Closed-walk bounds for the Γ-matrix Kitaev model on a four-coordinated trigonal net, K = (1, 1)

Spins 3/2, each with five anticommuting Hermitian matrices Γ that square to 1, sit on an infinite four-coordinated trigonal net. Its 3D cell has six sites (A1 to A6), and A4(1,0,1) is A4 shifted by (1,0,1) cells. Each cell's twelve bonds form two symmetry classes:
class 1, K₁ = 1: A1–A2, A1–A5, A2–A3, A3–A4(1,0,1), A4–A6(−1,0,−1), A5–A6 (making hexagons)
class 2, K₂ = 1: A1–A4, A1–A4(0,−1,0), A2–A6(0,−1,1), A2–A6(−1,−1,1), A3–A5(1,0,−1), A3–A5(0,−1,−1) (making chains)
A site uses a different Γ for each of its bonds in H = Σ K ΓᵢΓⱼ. Bound the ground-state energy per site, e, without assuming a flux sector.

Bounds are rounded outwards (lower ones down, upper ones up). Gaps come from the printed bounds.

Kitaev's mapping turns H into free Majorana fermions with conserved bond signs uᵢⱼ = −uⱼᵢ = ±1. For the best signs, e = −⟨|ε|⟩/2, averaged over the eigenvalues ε of Mᵢⱼ = iKuᵢⱼ. Row sums show |ε| ≤ 4. The moments μₙ = ⟨εⁿ⟩ count closed walks, and odd loops cancel against their reverses. Let w₁, w₂ be the mean product of iu around these loops, from −1 (π flux) to 1:
w₁: A1–A2–A3–A4(1,0,1)–A6–A5, one hexagon a cell
w₂: A1–A4–A1(0,1,0)–A2(0,1,0)–A6(−1,0,1)–A4(0,0,2)–A3(−1,0,1)–A5, six octagons a cell
With ΣK² = 4 at A1,
  μ₂ = 4
  μ₄ = 28
  μ₆ = 232 + 2w₁
  μ₈ = 2092 + 48w₁ + 16w₂
  μ₁₀ = 19864 + 810w₁ + 480w₂ + 280v
where −1 ≤ v ≤ 1 averages the 84 further loops a cell that 10 steps can trace.

Cauchy–Schwarz gives e ≥ −√μ₂/2 ≥ −1.0000. An even polynomial that touches t = |ε| from above at 1 and 3 uses more:
  171 + 235t² − 23t⁴ + t⁶ − 384t = (t − 1)²(t − 3)²(19 + 8t + t²) ≥ 0.
Averaging gives 384⟨|ε|⟩ ≤ 699 + 2w₁, which is at most 701, at w₁ = 1. So e ≥ −701/768 > −0.9128.

For a trial sector, take u = 1 along each bond as listed, but −1 on A1–A2, A2–A6(−1,−1,1) and A3–A5(1,0,−1), repeated in every cell. Then w₁ = 1 and w₂ = −1/3, and this sector has μ₄ = 28 and μ₆ = 234. Hölder's inequality gives e ≤ −√(μ₂³/μ₄)/2 ≤ −0.7559, and polynomials under |ε| of degree 8, 12 and 32 give −0.8301, −0.8572 and −0.8802. An uncertified band sum is −0.8837.

Any even polynomial above |ε| on [0, 4] bounds e from below once every loop is given its worst flux. A linear program picks one of each degree, and Sturm's theorem checks it. An entry keeps the bound of an earlier polynomial, of the same or a lower degree, where that is higher. The last two columns describe the uncertified optimum, and like the gap they use the loop relations.
degree | loop types | e ≥ | with loop relations | relative gap to −0.8802 | touches at t | w₁, w₂
2 | 0 | −1.0000 | −1.0000 | 14% | 2.0 | –
4 | 0 | −0.9533 | −0.9533 | 8.3% | 1.7, 4.0 | –
6 | 1 | −0.9091 | −0.9091 | 3.3% | 1.2, 3.0 | 1
8 | 2 | −0.9031 | −0.9031 | 2.6% | 1.1, 2.8, 4.0 | 1, −1
10 | 19 | −0.8982 | −0.8948 | 1.7% | 0.9, 2.4, 3.3 | 1, −0.32
12 | 55 | −0.8982 | −0.8927 | 1.4% | 0.9, 2.2, 3.1, 4.0 | 1, −0.33
14 | 260 | −0.8982 | −0.8904 | 1.2% | 0.8, 2.1, 2.9, 3.4 | 0.58, −0.42
The 4322 loop relations at degree 14 are among the linear inequalities that follow when two loops' signs fix that of a third.

The best lower bound is the table's entry for degree 14 with loop relations, from a separate polynomial that isn't printed. So −0.8904 ≤ e ≤ −0.8802. The 0.0102 between the bounds is too wide for this energy argument to fix the sign of w₁ or w₂.